Delsarte–Yudin and Cohn–Woo three-point bounds for 27 particles on the sphere S⁴ with the Riesz repulsion 1/r⁵

N = 27 classical particles lie on the unit sphere in ℝ⁵, and r is the chord between two. The energy E sums 1/r⁵ over all 351 pairs, and E₀ is its minimum.

Bounds are rounded outwards (lower ones down, upper ones up). The percentages that pairs and triples leave or close come from the printed bounds, and shares of the slack are rounded so that they add up.

With t = x·y = 1 − r²/2, a pair has f(t) = 1/(2 − 2t)^(5/2). The zonal polynomials of S⁴ are P₁ = t, P₂ = (5t² − 1)/4, P₃ = (7t³ − 3t)/4, P₄ = (21t⁴ − 14t² + 1)/8, P₅ = (33t⁵ − 30t³ + 5t)/8, … By the addition theorem, each structure factor S_k = 1 + (2/27) Σ_pairs P_k(t) is a sum of squares. For h = Σ c_k P_k,
E = 364.5 c₀ − 13.5 h(1) + Σ_pairs (f − h) + 13.5 Σ_(k≥1) c_k S_k,
so E₀ ≥ 364.5 c₀ − 13.5 h(1) if h ≤ f and c₁, c₂, … ≥ 0.

Where should h touch f? The uniform moments are ⟨t^j⟩ = 0, 1/5, 0, 3/35, 0, … If S₁ to S_m vanished, a particle's 26 partners would have Σ t^j = 27⟨t^j⟩ − 1 = −1, 22/5, −1, 46/35, −1, … up to j = m. Rule m, the Gauss or Radau quadrature for these sums, puts w partners at each root t of a polynomial. As f's derivatives are nonnegative, its Hermite interpolant there is an h ≤ f. Each has c_k ≥ 0, and proves E₀ ≥ 13.5 Σ w f. The last column is the rule's own 1 + Σ w P_(m+1)(t), which no real configuration can make negative. All entries are calculated from the unrounded t and w.
m | polynomial | t (w) | f(t) | lower bound | S_(m+1)
1 | 26t + 1 | −1/26 (26) | 0.1609 | 56.4 | −5.5
2 | (t + 1)(125t − 17) | −1 (3.99), 0.136 (22.01) | 0.03125, 0.2548 | 77.3 | −5.1
3 | 105t² + 20t − 17 | −0.509 (11.21), 0.318 (14.79) | 0.06323, 0.4606 | 101.51 | −1.1
4 | (t + 1)(119t² + 6t − 17) | −1 (0.79), −0.404 (12.05), 0.354 (13.16) | 0.03125, 0.07568, 0.5262 | 106.16 | 0.64
At m = 5, 49t³ + 70t² − t − 10 has a root outside (−1, 1). Rule 4 has S₆ = 3.9, S₇ = −0.19, S₈ = 0.49, S₉ = 0.41, S₁₀ = 2.1. Imposing S_k ≥ 0 up to k = 18 gives 106.22.

For an explicit h of degree 4, round the nodes to −1, −0.4, −0.4, 0.35, 0.35 (doubled where h is tangent). Calculated unrounded and shown to 4 decimals, f's divided differences are
order 0: 0.0313, 0.0762, 0.0762, 0.519, 0.519
order 1: 0.075, 0.1361, 0.5903, 1.996
order 2: 0.1019, 0.6056, 1.8743
order 3: 0.3731, 1.6916
order 4: 0.9766
h = 0.0313 + 0.075(t + 1) + 0.1019(t + 1)(t + 0.4) + 0.3731(t + 1)(t + 0.4)² + 0.9766(t + 1)(t + 0.4)²(t − 0.35)
= 0.152 + 0.4039t + 1.0958t² + 1.7892t³ + 0.9766t⁴
= 0.4549 + 1.1708 P₁ + 1.3975 P₂ + 1.0224 P₃ + 0.3721 P₄.
Here f − h = (t + 1)(t + 0.4)²(t − 0.35)² f⁽⁵⁾(ξ)/120 ≥ 0, h(1) = 4.418 and E₀ ≥ 106.1.

Could real particles follow rule 4? Call its shells A, B, C. The polynomials ℓ_a = Σ ℓ_ak P_k that are 1 on shell a and 0 on the others are 0.0708 + 0.0625 P₁ + 0.9917 P₂, 0.3402 − 1.4316 P₁ − 1.7718 P₂, 0.589 + 1.3691 P₁ + 0.7801 P₂. Sums of their products would be uniform averages, so a pair in shell c, at t, would carry 27 Σ ℓ_ak ℓ_bk P_k(t)/n_k − ℓ_a(1)δ_bc − ℓ_b(1)δ_ac triangles with the other sides a and b, where n_k = 1, 5, 14 counts harmonics. The table uses the unrounded t and ℓ, and takes each triangle on one of its sides.
ab on c | Gram determinant | count
AA on A | −4 | −0.239
AB on A | −1.971 | 0.608
AC on A | −0.418 | −0.582
BB on A | −0.653 | −1.889
BC on A | −0.003 | 13.328
CC on A | −0.5 | 0.418
BB on B | 0.378 | 4.101
BC on B | 0.664 | 7.07
CC on B | 0.486 | 5.223
CC on C | 0.713 | 7.359
The count is negative for AA on A, AC on A and BB on A. The count is positive, although a negative determinant forbids the triangle, for AB on A, BC on A and CC on A.

For three distinct particles x, y, z let u = x·y, v = x·z, p = y·z − uv and q = (1 − u²)(1 − v²). The zonal polynomials of the azimuths about x become Q₀ = 1, Q₁ = p, Q₂ = (4p² − q)/3, Q₃ = 2p³ − pq, Q₄ = (16p⁴ − 12p²q + q²)/5, Q₅ = (16p⁵ − 16p³q + 3pq²)/3, … Averaged over triples, M_k[i, j] = 25⟨u^i v^j Q_k⟩ + ⟨u^(i+j) (1 − u²)^k⟩ is positive semidefinite, by the same addition theorem, and the Gram determinant requires q ≥ p². A semidefinite program adds this up to total degree D, and interval arithmetic verifies its bound.
D | moments | nearest shells t (w) with w > 0.06, uncertified | lower bound | seconds
8 | 40 | −1 (0.4), −0.91 (0.7), −0.39 (11.9), 0.23 (0.3), 0.36 (12.8) | 106.54 | 0.2
10 | 66 | …, −0.79 (0.5), −0.46 (5), −0.33 (7), 0.36 (12.7), 0.49 (0.2) | 106.99 | 0.3
12 | 101 | …, −0.49 (2.8), −0.35 (8.9), 0.02 (0.4), 0.36 (12.5), 0.47 (0.1) | 107.14 | 1.4
14 | 146 | …, −0.65 (1.1), −0.38 (10.2), −0.24 (1), 0.16 (0.7), 0.37 (12.2) | 107.24 | 13
16 | 203 | …, −0.45 (5.1), −0.32 (5.6), −0.01 (1.3), 0.34 (4.1), 0.38 (8.2) | 107.63 | 36

The best of 1000 numerical descents has, numerically, 15 kinds of site, with t from −1 to 0.498. Its verified energy gives 107.63 ≤ E₀ ≤ 109.47. Pairs alone leave 3.0% of the upper bound. Triples close 9.8% of that at D = 8, 23.7% at D = 10, 28.3% at D = 12, 31.4% at D = 14 and 43.4% at D = 16, leaving 1.7%.

At D = 12 the gain over pairs (uncertified) falls to 32% without M₁, 58% without M₂ and 29% without M₃. It stays above 95% without any one of q ≥ p², M₀, M₄ and M₅. These tests don't cover the other constraints. At D = 16, S₁ to S₈ are 0, 0.0021, 0.00012, 0.069, 0.83, 3.2, 0.32, 0.62 in the relaxed optimum (where 0 means under 10⁻⁴) and 0.00012, 0.011, 0.0096, 0.12, 0.90, 3.0, 0.40, 0.67 in the trial. On the trial, the certificate's slack comes from penalized triangles (44%), M₂ (21%), M₇ (10%), M₁ (8%), M₃ (7%), M₀ (7%) and smaller terms (3%). No pair's slack can exceed the gap, so interval bounds on it show that a ground state has every r ≥ 0.56.